Barta bounds for the 6gπ level of CB¹⁰⁺ at R = 4

An electron in ℝ³ has H = −½Δ − 6/r_A − 5/r_B in atomic units, with A and B fixed 4 apart. With ξ = (r_A+r_B)/4 and η = (r_B−r_A)/4, 6gπ is ρe^(iφ)f(ξ)g(η), in cylindrical ρ and φ, where f has one node and g has 3 nodes. We enclose its energy E without any integral.

Bounds are rounded outwards (lower ones down, upper ones up). Gaps come from the printed bounds.

For E = −(1/8)p², 2r_Ar_B(H−E) acts on fg as the sum of
X = −(ξ²−1)∂² − 4ξ∂ + p²(ξ²−1) − 44ξ and Y = −(1−η²)∂² + 4η∂ + p²(1−η²) − 4η.
X's second eigenvalue α and Y's fourth β grow with p and cancel at 6gπ, so α + β ≥ 0 at some p proves E ≥ −(1/8)p². Barta's inequality, applied between the nodes, keeps them within the ranges of Xf/f and Yg/g for trial functions with the right numbers of nodes. These ratios have poles unless Xf and Yg vanish at the nodes.

From below, take p = 3.9, t = (ξ−1)/(ξ+1) in [0,1), and f = (ξ+1)^(3.642) e^(−3.9ξ)h(t). Then Xf/f has the term (7.8×5.642 − 44)ξ ≥ 0.0076, and the rest is −35.6916 − 16.9062t − [t(1−t)²h″ + (2 − 10.316t − 7.284t²)h′]/h. Put h = (t−0.1841)exp(∫v dt) with v ≈ 0.5959, which makes Xf vanish at 0.1841. That makes the rest
−26.0197 − 1.6662t + 3.8586t² − 0.3551t³,
whose turning and end values are −26.0197 at t = 0, −26.2033 at 0.22 and −24.1823 at 1. Adding the ξ term's 0.0076, α ≥ −26.196.
Put g = (η+0.679)(η−0.124)(η−0.763)exp(∫v dη) with v = ℓ + (η+0.679)(η−0.124)(η−0.763)(−0.148), where ℓ ≈ 0.4022 + 1.3780η − 0.1028η² has the least degree that makes Yg vanish at −0.679, 0.124 and 0.763. Then Yg/g = 15.21 − 4η − 15.21η² − (1−η²)(1.6073 + 0.9972η + 1.6110η² − 0.3255η³ − 0.4249η⁴ + 0.0213η⁵ + 0.0219η⁶) + 4η(0.3927 + 1.4531η − 0.0720η² − 0.148η³) − (−12.6819 − 3.2624η − 9.2635η² + 0.4936η³ + 0.888η⁴), the last bracket coming from differentiating the factor (η+0.679)(η−0.124)(η−0.763). That is
26.2846 − 0.1641η − 0.1376η² + 0.5411η³ + 0.5560η⁴ − 0.3468η⁵ − 0.4468η⁶ + 0.0213η⁷ + 0.0219η⁸,
whose turning and end values are 26.2265 at η = −1, 26.3118 at −0.31, 26.2392 at 0.35, 26.3621 at 0.89 and 26.3295 at 1. So β ≥ 26.226, α + β ≥ 0.03, and E ≥ −(1/8)(3.9)² ≥ −1.9013. Here and below, coefficients are shown rounded, but each step and value uses the exact ones.

From above, take p = 3.86, and f = (ξ+1)^(3.699) e^(−3.86ξ)h(t). Then Xf/f has the term (7.72×5.699 − 44)ξ ≤ −0.00372, and the rest is −35.9543 − 17.3816t − [t(1−t)²h″ + (2 − 10.042t − 7.398t²)h′]/h. Put h = (t−0.1864)exp(∫v dt) with v ≈ 0.5222, which makes Xf vanish at 0.1864. That makes the rest
−26.2691 − 3.1179t + 3.3644t² − 0.2727t³,
whose turning and end values are −26.2691 at t = 0, −27.0212 at 0.49 and −26.2953 at 1. Adding the ξ term's −0.00372, α ≤ −26.272.
Put g = (η+0.678)(η−0.122)(η−0.761)exp(∫v dη) with v = ℓ + (η+0.678)(η−0.122)(η−0.761)(−0.142), where ℓ ≈ 0.4003 + 1.3446η − 0.1161η² has the least degree that makes Yg vanish at −0.678, 0.122 and 0.761. Then Yg/g = 14.8996 − 4η − 14.8996η² − (1−η²)(1.5696 + 0.9348η + 1.5123η² − 0.3575η³ − 0.3947η⁴ + 0.0247η⁵ + 0.0202η⁶) + 4η(0.3914 + 1.4165η − 0.0870η² − 0.142η³) − (−12.8035 − 3.2886η − 9.0160η² + 0.5800η³ + 0.852η⁴)
= 26.1334 − 0.0808η − 0.1604η² + 0.3645η³ + 0.4871η⁴ − 0.3822η⁵ − 0.4149η⁶ + 0.0247η⁷ + 0.0202η⁸,
whose turning and end values are 26.1391 at η = −1, 26.1174 at −0.66, 26.1412 at −0.18, 26.1055 at 0.38, 26.1315 at 0.74 and 25.9915 at 1. So β ≤ 26.142, α + β ≤ −0.13, and E ≤ −(1/8)(3.86)² ≤ −1.862.

At p = 3.9, α's floor −26.196 becomes −32.60 with the node 0.1841 at 0.1741 and −27.58 with the node 0.1841 at 0.1941. At p = 3.9, β's floor 26.226 becomes 23.93 with the node −0.679 at −0.729, 20.53 with the node −0.679 at −0.629, 24.14 with the node 0.124 at 0.074, 24.20 with the node 0.124 at 0.174, 16.74 with the node 0.763 at 0.713, 21.19 with the node 0.763 at 0.813 and 26.00 without the coefficient −0.148. Without (ξ+1)^(3.642), Xf/f would fall like −28.4ξ and give no bound.

Tuning p, the nodes and the polynomials in the two exponents, of the listed degrees in t and η, gives these bounds on E. It starts from a fit to the finite-difference results below. The slack is how far the floors lie under α and β at the true p.
degrees | lower | upper | gap/(−E) | slack under α, β | time
1, 3 | −1.908 | −1.859 | 2.6% | 0.08, 0.2 | 80 ms
1, 4 | −1.898 | −1.869 | 1.5% | 0.08, 0.02 | 0.1 s
2, 5 | −1.8938 | −1.8914 | 0.13% | 0.02, 0.01 | 80 ms
2, 6 | −1.8933 | −1.8918 | 0.079% | 0.02, 0.002 | 90 ms
3, 7 | −1.89222 | −1.89208 | 0.0074% | 0.0002, 0.0003 | 90 ms
4, 9 | −1.8921963 | −1.8921907 | 0.00030% | 4×10⁻⁵, 3×10⁻⁵ | 0.2 s

Finite differences, uncertified, give E ≈ −1.89219 and α = −β ≈ −26.25, with f vanishing at t ≈ 0.185 and g vanishing at η ≈ −0.679, 0.124 and 0.762.